Proving the ground-state spin of a ligand-centred triangle of ions of spin 3/2, 1/2 and 1/2 as the hopping varies

The cluster has seven orbitals and nine electrons, with model parameters in eV:
- ion A: orbitals d₁, d₂ and d₃ at ε = −6.8; U = 5, J = 0.8
- ions B and C: orbital d₁ at ε = 0; U = 5
- ligand L: orbitals x and y at ε = 0; no interaction
Each atom has Σ εᵢnᵢ + U Σ nᵢ↑nᵢ↓, plus Kanamori's (U − 5J/2)nᵢnⱼ − 2J Sᵢ·Sⱼ + J(c†ᵢ↑c†ᵢ↓cⱼ↓cⱼ↑ + h.c.) for each pair of its orbitals. The hopping −t Σσ (c†ᵢσ cⱼσ + h.c.) has t = 1.5 for A(d₁)–L(x); t = −0.75 for B(d₁)–L(x) and C(d₁)–L(x); t = 1.3 for B(d₁)–L(y); t = −1.3 for C(d₁)–L(y).

Let H(λ) be this Hamiltonian with every hopping multiplied by λ. E(S) is the finite model's lowest energy with nine electrons and total spin S. Which spin is lowest at each point of 1.6 ≤ λ ≤ 2.4?

Lower bounds are rounded down, intervals where the spin is proved are rounded inwards, and those that contain a crossing outwards. Percentages come from the printed intervals.

Values on a grid prove nothing in between, but each E is a minimum of functions linear in λ, and so is concave. It therefore lies above the chord through any two lower bounds, between their points, and below the straight line ⟨H(λ)⟩ of any one trial state, whose slope is that state's hopping energy per unit λ. The lower bounds below come from verified Cholesky factorizations (the numbers of multiplets are 490 for S = 1/2 and 224 for S = 3/2; 0.3 s in all), and the lines from the lowest state at each point, rounded upwards.

λ | E(1/2) ≥ | line above E(1/2) | E(3/2) ≥ | line above E(3/2) | other spins ≥
1.6 | −15.7190 | −9.9836 − 3.5845λ | −15.8070 | −9.8033 − 3.7522λ | −15.3192
1.8 | −16.4662 | −9.4812 − 3.8805λ | −16.5897 | −9.2718 − 4.0654λ | −15.8930
2 | −17.3551 | −5.1329 − 6.111λ | −17.4296 | −8.7814 − 4.324λ | −16.4905
2.042 | −17.6127 | −5.0485 − 6.1528λ | −17.6122 | −8.6852 − 4.3716λ | −16.6186
2.4 | −19.8699 | −4.4163 − 6.4389λ | −19.2395 | −7.9667 − 4.6969λ | −17.7400

The lines above E(1/2) from λ = 2.042 and 2.4 meet at λ ≈ 2.209717, at a height of −18.6444. The nearest rival chord, under E(3/2), is at −18.3746 there and clears both ends too, so S = 1/2 on that whole interval. Between λ = 2 and 2.042, the chord under E(1/2) minus the line −8.7814 − 4.324λ above E(3/2) goes from 0.0743 to −0.001692, which gives S = 3/2 from 2 up to 2.041. Between λ = 2.4 and 2.042, the chord under E(3/2) minus the line −4.4163 − 6.4389λ above E(1/2) goes from 0.63016 to −0.0476662, which gives S = 1/2 from 2.4 down to 2.068. The points were chosen one at a time, each near the middle of a long stretch that was still open. Using every interval's chords and the lines from its two ends, they decide this much:

point added | proved | share of the range left open
1.6 and 2.4 | S = 3/2 on (1.6, 1.661); S = 1/2 on (2.107, 2.4) | 56%
1.8 | S = 3/2 on (1.6, 1.876); S = 1/2 on (2.089, 2.4) | 27%
2 | S = 3/2 on (1.6, 2.037); S = 1/2 on (2.048, 2.4) | 1.4%
2.042 | S = 3/2 on (1.6, 2.0416); S = 1/2 on (2.04183, 2.4) | 0.029%

The quartet and the doublet cross somewhere in 2.04160 ≤ λ ≤ 2.04183. At λ = 2.042 their lines' slopes are −4.3716 and −6.1528, so raising λ favours the doublet.